Temple and Schur bounds for Fe₃ as a sulfide-bridged linear trimer

Sites 1, 3 are Fe²⁺ (s = 2); site 2 is Fe³⁺ (s = 5/2). H = Σ J Sᵢ·Sⱼ over 3 bonds (model values, cm⁻¹):
J = 150 on 1–3
J = 110 on 2–3
J = 100 on 1–2
Bound E(S), the lowest energy of total spin S, and find the ground state's spin.

Bounds are rounded outwards (lower ones down, upper ones up), and the terms of Schur's sum are rounded up. Errors and differences come from the printed numbers.

With S(…) summing spins, H is H₀ = 150 S₁·S₃ + 100 S(1,3)·S₂ plus V = 10 S₂·S₃. If S(1,3) has spin a, H₀ has Kambe's levels ε = 25 a(a+1) + 50 S(S+1) − 1337.5. Also 10 S₂·S₃ ≥ −10×2×(5/2 + 1) = −70.

By Weyl, a sector's nth level is at least its nth ε − 70; ρ is this bound for n = 2. Its first Kambe state has ⟨H⟩ = η ≥ E, where each bond of V adds J × projection factors × the dot product of the groups it joins. V's squared elements w to other states follow from 6j symbols, and only nonzero ones are listed. Temple gives E ≥ η − Σw/(ρ − η) if η < ρ. The Schur complement gives E ≥ L if L < ρ and Σ w/(ε − 70 − L) ≤ η − L.

S = 3/2, 4 multiplets: a = 1 at ε = −1100, 2 at −1000, 3 at −850, 4 at −650.
  η = −1100 + 10×(1/2)×(−7/2) = −1117.5, and ρ = −1070.
  To a = 2 at −1000: w = 10²×441/80 = 551.25
  Temple: E ≥ −1117.5 − 551.25/47.5 ≥ −1129.11.
  Schur: L = −1127.15 works, as 551.25/57.15 ≤ 9.646 ≤ 9.65.

S = 1/2, 2 multiplets: a = 2 at ε = −1150, 3 at −1000.
  η = −1150 + 10×(1/2)×(−7) = −1185, and ρ = −1070.
  To a = 3 at −1000: w = 10²×1 = 100
  Temple: E ≥ −1185 − 100/115 ≥ −1185.87.
  Schur: L = −1185.87 works, as 100/115.87 ≤ 0.864 ≤ 0.87.

Diagonalization certifies −1123.3481 ≤ E(3/2) ≤ −1123.3480. Errors from that upper end, relative to η − E ≈ −1117.5 + 1123.348 = 5.848, with Schur and Ritz keeping the lowest Kambe states exactly:
  Weyl: ≥ −1170 (798%)
  Temple: ≥ −1129.11 (98.5%)
  1 state: ≥ −1127.15 (65%), ≤ −1117.5 (100%)
  2 states: ≥ −1123.361 (0.22%), ≤ −1123.256 (1.6%)
  3 states: ≥ −1123.3481 (<0.01%), ≤ −1123.3479 (<0.01%)

For other spins Weyl gives E(5/2) ≥ −970 from a = 0, E(7/2) ≥ −570 from a = 1, E(9/2) ≥ −20 from a = 2, and no less for the rest. So S = 1/2 is lowest, by between −1123.3481 + 1185 = 61.6519 and −1123.348 + 1185.87 = 62.522 cm⁻¹.